Magnetization curves of an Ising model on the pyrochlore lattice, with J₁, J₂, J₃ and J₃′

The infinite pyrochlore lattice has sites (0,0,0), (1,1,0), (1,0,1), (0,1,1), repeated with periods (2,2,0), (2,0,2) and (0,2,2), with metric R² = x² + y² + z². Each site has a spin σ = ±1, and H = Σ J σᵢσⱼ, counting each pair once, with couplings labelled by symmetry class.

class | R² | example | pairs per site
1 | 2 | (0,0,0) to (1,1,0) | 3
2 | 6 | (0,0,0) to (2,−1,1) | 6
3 | 8 | (0,0,0) to (−2,2,0), no site at its midpoint | 3
3′ | 8 | (0,0,0) to (2,2,0), a site at its midpoint | 3

Bound the least energy per site E₀ at each magnetization M from 0 to 1, for (J₁, J₂, J₃, J₃′) = (4, −1, 2, 1), (6, 1, 1, −2), (−4, 1, 3, 4), (4, −1, 2, −1), (3, 1, −2, 2) and (10, 1, −1, 1).

With spatial averages M = ⟨σ⟩ and C = ⟨σᵢσⱼ⟩, the energy per site is E = 3J₁C₁ + 6J₂C₂ + 3J₃C₃ + 3J₃′C₃′. An inequality that holds in every state of a small cluster can be averaged over all the cluster's symmetry images. That makes it a linear constraint on these moments in any configuration, periodic or not. Below, a, b, c, … are the values on a cluster's sites, in order, and brackets give the classes of their pairs. Coexisting domains of two structures attain the chord between their points (M, E). Kanamori's method proves a chord to be E₀ by writing E minus the chord as a sum of nonnegative terms.

For (4, −1, 2, 1), E = 12C₁ − 6C₂ + 6C₃ + 3C₃′. A search of periodic cells suggests these structures, with moments (M, C₁, C₂, C₃, C₃′):
I: σ = −1 only where 2x + y ≡ 0, 1 mod 4 (8-site cell); (0, −1/3, 1/3, −1/3, −1/3); E = −9
II: σ = −1 only at (0,0,0), (3,2,1), (1,3,2), (2,1,3), with periods (4,0,0), (0,4,0), (0,0,4) (16-site cell); (1/2, 0, 1/2, 0, 0); E = −3
III: σ = +1 everywhere; (1, 1, 1, 1, 1); E = 15

On the triangle a (2,2,0), b (0,1,1), c (2,0,2) [ab, bc in class 2; ac in 3], ⟨(a−b+c)²⟩ = 3 − 4C₂ + 2C₃ ≥ 1, as the sum is odd, so L₁ = 1 − 2C₂ + C₃ ≥ 0.
On the regular tetrahedron a (0,0,0), b (1,1,0), c (1,0,1), d (0,1,1) [all pairs in class 1], ⟨(a+b+c+d−1)²⟩ = 5 − 8M + 12C₁ ≥ 1, so L₂ = 1 − 2M + 3C₁ ≥ 0.
On the regular tetrahedron a (0,0,0), b (2,2,0), c (2,0,2), d (0,2,2) [bc, bd, cd in 3; ab, ac, ad in 3′], ⟨(a+b+c+d−1)²⟩ = 5 − 8M + 6C₃ + 6C₃′ ≥ 1, so L₃ = 2 − 4M + 3C₃ + 3C₃′ ≥ 0.
Chord I–II is exact, as E − (12M − 9) = 3L₁ + 4L₂ + L₃ ≥ 0.
On (0,0,0), (2,2,0) [in class 3′], L₄ = ⟨(1−a)(1−b)⟩ = 1 − 2M + C₃′ ≥ 0.
On (0,0,0), (−2,2,0) [in class 3], L₅ = ⟨(1−a)(1−b)⟩ = 1 − 2M + C₃ ≥ 0.
On (0,0,0), (1,1,0) [in class 1], L₆ = ⟨(1−a)(1−b)⟩ = 1 − 2M + C₁ ≥ 0.
Chord II–III is exact, as E − (36M − 21) = 3L₁ + 3L₄ + 3L₅ + 12L₆ ≥ 0.

So in a field, with energy E − hM, M = 0 for 0 < h < 12, M = 1/2 for 12 < h < 36 and M = 1 for h > 36. A linear program at fixed M also bounds E₀, starting from the range that the one-site moment leaves each term alone (Fréchet's inequalities). The table gives its bound at the M of I and II as larger clusters are admitted, and the worst gap there, relative to the 9 by which I beats a random arrangement with the same M, which has E = 0.

M | 0 | 1/2 | gap
each term alone (Fréchet) | −27 | −6 | 200%
plus L on ≤ 3 sites | −21 | −3 | 133%
plus L on ≤ 4 sites | −9 | −3 | 0

For (6, 1, 1, −2), E = 18C₁ + 6C₂ + 3C₃ − 6C₃′. The candidates are:
IV: σ = −1 only where x ≡ 1 mod 2 (4-site cell); (0, −1/3, −1/3, 1, 1); E = −11
V: σ = −1 only where x − y − z ≡ 2 mod 4 (4-site cell); (1/2, 0, 0, 1, 1); E = −3
III: M = 1, E = 21

On (0,0,0), (2,2,0), (2,0,2) [bc in 3; ab, ac in 3′], (b+c−a)² ≥ 1 gives L₇ = 1 + C₃ − 2C₃′ ≥ 0.
On the tetrahedron a (−1,−1,0), b (0,0,0), c (1,0,1), d (0,1,1) [ab, bc, bd, cd in 1; ac, ad in 2], ⟨(a+b+c+d−1)²⟩ = 5 − 8M + 8C₁ + 4C₂ ≥ 1, so L₈ = 1 − 2M + 2C₁ + C₂ ≥ 0.
Chord IV–V is exact, as E − (16M − 11) = 2L₂ + 3L₇ + 6L₈ ≥ 0.
On (0,0,0), (2,−1,1) [in class 2], L₉ = ⟨(1−a)(1−b)⟩ = 1 − 2M + C₂ ≥ 0.
Chord V–III is exact, as E − (48M − 27) = 18L₆ + 3L₇ + 6L₉ ≥ 0.
So M = 0 for 0 < h < 16, M = 1/2 for 16 < h < 48 and M = 1 for h > 48. At M = 0 the linear program's bound, with Fréchet's inequalities always kept, drops from −11 to −15 without L₂, −17 without L₇ and −15 without L₈. No other single L matters there.

For (−4, 1, 3, 4), E = −12C₁ + 6C₂ + 9C₃ + 12C₃′. The candidates are:
VI: σ = −1 only where y ≡ 0, 3 mod 4 (8-site cell); (0, 1/3, −1/3, −1/3, −1/3); E = −13
VII: σ = −1 only at (0,0,0), (3,3,0), (3,0,3), (0,3,3), with periods (4,0,0), (0,4,0), (0,0,4) (16-site cell); (1/2, 1/2, 0, 0, 0); E = −6
III: M = 1, E = 15

On (0,0,0), (1,1,0), (2,2,0) [ab, bc in 1; ac in 3′], (a−b+c)² ≥ 1 gives L₁₀ = 1 − 2C₁ + C₃′ ≥ 0.
On (−1,−1,0), (0,0,0), (1,0,1) [ab, bc in 1; ac in 2], (a−b+c)² ≥ 1 gives L₁₁ = 1 − 2C₁ + C₂ ≥ 0.
On a (1,1,0), b (2,2,0), c (1,0,1), d (3,2,1), e (2,0,2) [ab, ac, bd, ce in 1; ad, ae, bc, de in 2; be, cd in 3], ⟨(a−b−c+d+e)²⟩ = 5 − 8C₁ + 8C₂ − 4C₃ ≥ 1, so L₁₂ = 1 − 2C₁ + 2C₂ − C₃ ≥ 0.
Chord VI–VII is exact, as E − (14M − 13) = (7/2)L₃ + (3/2)L₁₀ + 3L₁₁ + (3/2)L₁₂ ≥ 0.
Chord VII–III is exact, as E − (42M − 27) = 9L₄ + 12L₅ + 3L₁₀ + 3L₁₂ ≥ 0.
So M = 0 for 0 < h < 14, M = 1/2 for 14 < h < 42 and M = 1 for h > 42. At M = 0 the linear program's bound drops from −13 to −27 without L₃, −15 without L₁₀, −43/3 without L₁₁ and −15 without L₁₂. No other single L matters there.

For (4, −1, 2, −1), E = 12C₁ − 6C₂ + 6C₃ − 3C₃′. The candidates are:
I: M = 0, E = −7
VIII: σ = −1 only at (0,0,0), (−3,1,0), (5,1,0), (2,2,0), (0,−3,1), (0,1,1), (1,4,1), (0,5,1), (3,1,2), (1,2,3), (0,0,4), (1,0,5), with periods (2,2,4), (−2,4,2), (4,4,−4) (36-site cell); (1/3, −1/9, 2/9, −1/3, 1/9); E = −5
II: M = 1/2, E = −3
III: M = 1, E = 9

On (0,0,0), (−2,2,0), (−2,0,2) [all pairs in class 3], (a+b+c)² ≥ 1 gives L₁₃ = 1 + 3C₃ ≥ 0.
On a (0,0,0), b (1,1,0), c (2,2,0), d (1,0,1), e (0,1,1), f (2,0,2), g (0,2,2) [ab, ad, ae, bc, bd, be, de, df, eg in 1; bf, bg, cd, ce, dg, ef in 2; cf, cg, fg in 3; ac, af, ag in 3′], ⟨(a+b−c+d+e−f−g)²⟩ = 7 + 6C₁ − 12C₂ + 6C₃ − 6C₃′ ≥ 1, so L₁₄ = 1 + C₁ − 2C₂ + C₃ − C₃′ ≥ 0.
Chord I–VIII is exact, as E − (6M − 7) = 3L₂ + L₁₃ + 3L₁₄ ≥ 0.
Chord VIII–II is exact, as E − (12M − 9) = 3L₂ + 3L₅ + 3L₁₄ ≥ 0.
Chord II–III is exact, as E − (24M − 15) = 3L₅ + 9L₆ + 3L₁₄ ≥ 0.
So M = 0 for 0 < h < 6, M = 1/3 for 6 < h < 12, M = 1/2 for 12 < h < 24 and M = 1 for h > 24. At M = 0 the linear program's bound drops from −7 to −29/3 without L₂, −25/3 without L₁₃ and −9 without L₁₄. No other single L matters there.

For (3, 1, −2, 2), E = 9C₁ + 6C₂ − 6C₃ + 6C₃′. The candidates are:
IX: σ = −1 only at (0,0,0), (1,1,0), (−2,2,0), (−1,3,0), (1,0,1), (0,1,1), (3,2,1), (2,3,1), (0,−2,2), (−2,0,2), (3,1,2), (1,3,2), (0,−1,3), (−1,0,3), (2,1,3), (1,2,3), with periods (4,4,0), (4,0,4), (0,4,4) (32-site cell); (0, 0, 0, 1, −1); E = −12
X: σ = −1 only at (0,0,0), (1,1,0), (−2,2,0), (−1,3,0), (0,1,1), (2,3,1), (0,−2,2), (−2,0,2), (3,1,2), (1,3,2), (0,−1,3), (2,1,3), with periods (4,4,0), (4,0,4), (0,4,4) (32-site cell); (1/4, 0, 0, 1, −1/2); E = −9
XI: σ = −1 only at (1,1,0), (0,1,1), (2,3,1), (1,3,2), with periods (2,0,2), (2,4,−2), (−2,4,2) (16-site cell); (1/2, 1/6, 1/6, 1, 0); E = −7/2
XII: σ = −1 only where x + y − z ≡ 2 mod 8 (8-site cell); (3/4, 1/2, 1/2, 1, 1/2); E = 9/2
III: M = 1, E = 15

On (2,−2,0), (0,0,0), (1,0,1) [bc in 1; ac in 2; ab in 3], (b+c−a)² ≥ 1 gives L₁₅ = 1 + C₁ − C₂ − C₃ ≥ 0.
On the octahedron a (2,1,−1), b (1,2,−1), c (0,0,0), d (2,2,0), e (1,0,1), f (0,1,1) [ab, ad, bd, ce, cf, ef in 1; ac, ae, bc, bf, de, df in 2; af, be, cd in 3′], ⟨(a+b+c+d+e+f−1)²⟩ = 7 − 12M + 12C₁ + 12C₂ + 6C₃′ ≥ 1, so L₁₆ = 1 − 2M + 2C₁ + 2C₂ + C₃′ ≥ 0.
Chord IX–X is exact, as E − (12M − 12) = (9/4)L₄ + (3/2)L₁₅ + (15/4)L₁₆ + (9/2)(1 − C₃) ≥ 0.
On a (2,1,−1), b (1,2,−1), c (0,0,0), d (1,1,0), e (2,2,0), f (2,−1,1), g (1,0,1), k (0,1,1), l (−1,2,1), m (1,−1,2), o (2,0,2), p (−1,1,2), r (0,2,2), add these lines, whose means follow the arrows:
  −6(e + o + r) − 9(a + b + f + l + m + p) − 18(c + d + g + k) → −144M
  6(ab + cd + cg + ck + dg + dk + fm + gk + lp) + 3(ad + ae + bd + be + fg + fo + gm + kl + kp + lr + mo + pr) + 2(de + go + kr) → 96C₁
  3(ac + ag + bc + bk + cf + cl + cm + cp + df + dl + gp + km) + 2(do + dr + eg + ek + gr + ko) → 48C₂
  −2(eo + er + or) − 6(af + bl + mp) → −24C₃
  3(ak + bg + dm + dp + fk + gl) + 2(ce + co + cr) → 24C₃′
Over 2¹³ states the least sum is −72, so L₁₇ = 3 − 6M + 4C₁ + 2C₂ − C₃ + C₃′ ≥ 0.
Chord X–XI is exact, as E − (22M − 29/2) = (7/2)L₄ + (1/2)L₁₂ + (5/2)L₁₇ + 3(1 − C₃) ≥ 0.
On a cluster of 13 sites, optimized weights (not listed), checked on all 2¹³ states, give L₁₈ = 5 − 10M + 5C₁ + C₂ − C₃ + C₃′ ≥ 0.
Chord XI–XII is exact, as E − (32M − 39/2) = (7/2)L₄ + (7/4)L₁₂ + (5/2)L₁₈ + (7/4)(1 − C₃) ≥ 0.
Chord XII–III is exact, as E − (42M − 27) = 6L₄ + 15L₆ + 3L₁₂ + 3(1 − C₃) ≥ 0.
So M = 0 for 0 < h < 12, M = 1/4 for 12 < h < 22, M = 1/2 for 22 < h < 32, M = 3/4 for 32 < h < 42 and M = 1 for h > 42. At M = 0 the linear program's bound drops from −12 to −13 without L₁₅ and −29/2 without L₁₆. No other single L matters there.

For (10, 1, −1, 1), E = 30C₁ + 6C₂ − 3C₃ + 3C₃′. The candidates are:
IV: M = 0, E = −12
XIII: σ = −1 only at (1,1,0), (0,1,1), (0,5,1), with periods (2,0,2), (0,2,2), (2,2,−4) (8-site cell); (1/4, −1/6, −1/6, 1, 1/2); E = −15/2
V: M = 1/2, E = 0
XII: M = 3/4, E = 33/2
III: M = 1, E = 36

On the sites of L₁₇, add:
  −2(e + o + r) − 3(a + b + f + l + m + p) − 6(c + d + g + k) → −48M
  6(ab + cd + cg + ck + dg + dk + fm + gk + lp) + 3(ad + ae + bd + be + fg + fo + gm + kl + kp + lr + mo + pr) + 2(de + go + kr) → 96C₁
  3(ac + ag + bc + bk + cf + cl + cm + cp + df + dl + gp + km) + 2(do + dr + eg + ek + gr + ko) → 48C₂
  −2(eo + er + or) − 6(af + bl + mp) → −24C₃
  3(ak + bg + dm + dp + fk + gl) + 2(ce + co + cr) → 24C₃′
Over 2¹³ states the least sum is −48, so L₁₉ = 2 − 2M + 4C₁ + 2C₂ − C₃ + C₃′ ≥ 0.
Chord IV–XIII is exact, as E − (18M − 12) = 6L₂ + 3L₁₉ ≥ 0.
Chord XIII–V is exact, as E − (30M − 15) = 6L₂ + 3L₁₇ ≥ 0.
Chord V–XII is exact, as E − (66M − 33) = 15L₆ + 3L₉ + 3L₁₈ ≥ 0.
Chord XII–III is exact, as E − (78M − 42) = 3L₄ + 30L₆ + 6L₉ + 3(1 − C₃) ≥ 0.
So M = 0 for 0 < h < 18, M = 1/4 for 18 < h < 30, M = 1/2 for 30 < h < 66, M = 3/4 for 66 < h < 78 and M = 1 for h > 78. At M = 0 the linear program's bound drops from −12 to −84/5 without L₂ and −14 without L₁₉. No other single L matters there.

The searches whose results were kept took 2 s.